Boundary terms in a cluster bound for the Hubbard model of polypyrrole

An infinite chain of C4H3N units is modelled by one π orbital on each of the sites A, B, C, D (carbon); E (NH). Each cell's bonds, with the far end's cell offset in brackets, are of four types:
  α: A–B, C–D, with t = 2.6
  β: B–C, with t = 2.2
  γ: D–A(1), with t = 2.2
  δ: A–E, D–E, with t = 2.1
Coordination numbers are 3 for A and D, and 2 for B, C and E.

  H = −Σ_bonds t T_ij + Σ_sites [(U/2) q_i² + ε q_i],

with T_ij = Σ_σ (c†_iσ c_jσ + h.c.) and q_i = n_i − Z_i. Here U = 4; ε = 0, Z = 1 on A, B, C and D; ε = −1, Z = 2 on E. Energies are in eV. There are n = 6/5 electrons per site, or 6 per cell, and e is the ground-state energy per site.

Take the clusters I = C0 D0 E0 A1 and II = A0 B0 C0 D0, with sites numbered 1 to 4 in that order. Sites are named by position, so B1 is site B of cell 1. Which equalities between the means of equivalent operators raise their lower bound on e most, starting from equal weights?

Bounds are rounded outwards (lower ones down, upper ones up). Gaps and percentages come from the printed numbers.

Averaging a ground state over the lattice's symmetries keeps its energy and gives equivalent terms equal means. The equivalent sites are A ~ D and B ~ C. So if a cluster operator h has the same total coefficient, for each type of term, as one cell of H − μ Σ q_i, then 5e = ⟨h⟩, which is at least the lowest level λ of h over all sectors of particle number and Sᶻ. Each bound has its own best μ, and a cluster's means refer to a mixture of the lowest states of h with the right density. Cluster I has the bonds α 12, γ 24, δ 23. Cluster II has the bonds α 12 34, β 23. Equal weights on all their symmetric copies give
  h on I = −2.6 T_12 − 2.2 T_24 − 4.2 T_23 + (4/3)(q_2² + q_4²) + 2(q_1² + q_3²) − q_3 − μ[(q_1 + q_3) + (2/3)(q_2 + q_4)],
  h on II = −1.3(T_12 + T_34) − 2.2 T_23 + (2/3)(q_1² + q_4²) + (q_2² + q_3²) − μ[(1/3)(q_1 + q_4) + 0.5(q_2 + q_3)],
and, adding the two λ, e ≥ −2.5774 at μ ≈ 1.44. The largest sector has 36 states. Some of the means that should agree are (uncertified)
  q_2² in I 0.448, q_4² in I 0.261, q_1² in II 0.340;
  q_1² in I 0.343, q_2² in II 0.420;
  T_12 in I 1.256, T_12 in II 1.453;
  q_2 in I −0.073, q_4 in I 0.127, q_1 in II −0.028;
  q_1 in I 0.216, q_2 in II 0.028.

Upper bounds come from trial states. Uncorrelated sites, filled at random so as to minimize just the on-site terms, have energy 0. A Hartree–Fock state with no appreciable local spins and about equal densities on equivalent sites gives e ≤ −2.0535. Matrix-product states of bond dimension 16, 40 and 100 give e ≤ −2.1300, −2.1401 and −2.1406. A gap is the distance from a lower bound to −2.1406, relative to the energy 2.1406 gained over the uncorrelated sites.

If operators F and G are equivalent in the lattice, a multiple of F − G may be added to h, and the best one forces ⟨F⟩ = ⟨G⟩. Below, operators are averaged over the permutations generated by (1 4)(2 3) in II. We write S_i for the spin at i, X_ij = Σ_σ (c†_iσ c_jσ + h.c.)(n_i,−σ − ½) and Y_ij = Σ_σ (c†_iσ c_jσ + h.c.)(n_i,−σ − n_j,−σ)². For the five types of operator whose means disagree most, among simple ones on up to three orbitals, imposing just the most violated relation gives
  Y_12 in II − Y_12 in I, with mean 0.223: e ≥ −2.5721;
  q_4 in I − q_2 in I, with mean 0.200: e ≥ −2.5634;
  T_12 in II − T_12 in I, with mean 0.197: e ≥ −2.5717;
  q_1 in I − q_2 in II, with mean 0.188: e ≥ −2.5599;
  q_2² in I − q_4² in I, with mean 0.187: e ≥ −2.5565.
Each step below makes such trials and keeps the best, reoptimizing all coefficients. An arrow is a translation, and ~ another symmetry.
step | F | G | their sites | ⟨F⟩, ⟨G⟩ before | both after | lower bound | its rise as a share of the starting gap
1 | q_2² in I | q_4² in I | D0 ~ A1 | 0.448, 0.261 | 0.432 | −2.5565 | 4.8%
2 | q_4 in I | q_2 in I | A1 ~ D0 | 0.309, −0.080 | 0.039 | −2.5117 | 10%
3 | q_1 in I | q_2 in II | C0 ~ B0 | 0.192, 0.023 | 0.091 | −2.4956 | 3.7%
4 | q_2² in II | q_1² in I | B0 ~ C0 | 0.426, 0.266 | 0.384 | −2.4712 | 5.6%
5 | S_1·S_2 in I | S_1·S_2 in II | C0 D0 ~ A0 B0 | −0.202, −0.310 | −0.240 | −2.4601 | 2.5%
6 | q_4² in I | q_1² in II | A1 → A0 | 0.414, 0.343 | 0.402 | −2.4558 | 1.0%
7 | q_2 q_1² in I | q_1 q_2² in II | D0 C0 ~ A0 B0 | −0.004, −0.047 | −0.015 | −2.4544 | 0.3%
8 | X_42 in I | X_24 in I | A1 D0 ~ D0 A1 | 0.022, 0.009 | 0.015 | −2.4542 | 0.05%
9 | Y_12 in II | Y_12 in I | A0 B0 ~ C0 D0 | 1.005, 0.990 | 0.996 | −2.4541 | 0.02%

At step 2 the largest mismatch, 0.404 between Y_12 in II and Y_12 in I, would have gained 0.0200, against 0.0448 for the one kept. Steps 5, 7, 8 and 9 bring in operators that h did not contain. Rounded to three decimals, the final certificate, at μ = 1.129, adds to h
  2.106(q_2² in I − q_4² in I) + 0.677(q_4 in I − q_2 in I) + 1.172(q_1 in I − q_2 in II) + 1.642(q_2² in II − q_1² in I) + 0.515(S_1·S_2 in I − S_1·S_2 in II) + 0.649(q_4² in I − q_1² in II) + 0.304(q_2 q_1² in I − q_1 q_2² in II) + 0.137(X_42 in I − X_24 in I) + 0.069(Y_12 in II − Y_12 in I).
With 0, 1, 2, … electrons the lowest levels are about 17.09, 5.84, −3.42, −5.67, −7.535, −7.534, −7.535, −3.56, 2.52 on I; 7.68, 2.01, −2.32, −3.66, −4.736, −4.736, −4.47, −2.25, 0.97 on II. The proved minima give e ≥ [−7.5346 − 4.7360]/5 ≥ −2.4542. A separate certificate, not shown, has less rounded coefficients, and its own minima over all particle numbers give −2.4541.

Optimizing the weights of H's terms imposes 7 relations and gives −2.4554. Whole families, with P_ij = c†_i↑ c†_i↓ c_j↓ c_j↑ + h.c., add to that:
family | more relations | lower bound | share of that gap closed
+ S_i·S_j | 1 | −2.4547 | 0.2%
+ X_ij | 3 | −2.4548 | 0.2%
+ q_i q_j² | 3 | −2.4550 | 0.1%
+ Y_ij | 1 | −2.4552 | 0.1%
+ the families on up to two orbitals together | 11 | −2.4539 | 0.5%
The single families' largest mismatches at the optimized weights are S_1·S_2 in I −0.224 against S_1·S_2 in II −0.237; X_42 in I 0.025 against X_24 in I 0.010; q_2 q_1² in I −0.010 against q_1 q_2² in II −0.018; Y_12 in II 1.003 against Y_12 in I 0.988.
The families q_i² q_j², P_ij and q_i q_j, with three relations in all, gain next to nothing alone and have no row. The last row took 0.3 s from a warm start, and the nine chosen relations reach 99.8% of its gain over their starting point.

The gap 0.3133 of the best bound splits among the terms of H by the difference of their uncertified means:
term | coefficient per site | mean in the bound | in the best trial state | part of the gap
q_i² on A and D | 0.8 | 0.4043 | 0.4000 | −0.0034
q_i² on B and C | 0.8 | 0.3968 | 0.3945 | −0.0018
q_i² on E | 0.4 | 0.2487 | 0.2780 | 0.0117
q_i on E | −0.2 | −0.2309 | −0.2573 | 0.0053
T_ij on α bonds | −1.04 | 1.3446 | 1.4519 | −0.1116
T_ij on β bonds | −0.44 | 1.3311 | 1.0320 | 0.1316
T_ij on γ bonds | −0.44 | 1.0686 | 0.7173 | 0.1546
T_ij on δ bonds | −0.84 | 0.9360 | 0.7848 | 0.1270
These approximate parts add up to 0.3134.

Result: −2.4539 ≤ e ≤ −2.1406 eV, a gap of 15%. The lower bound comes from adding the families on up to two orbitals together, by a separate certificate that is not shown. The best mean-field energy found, −2.0535, is too high by 0.0871 to 0.4004.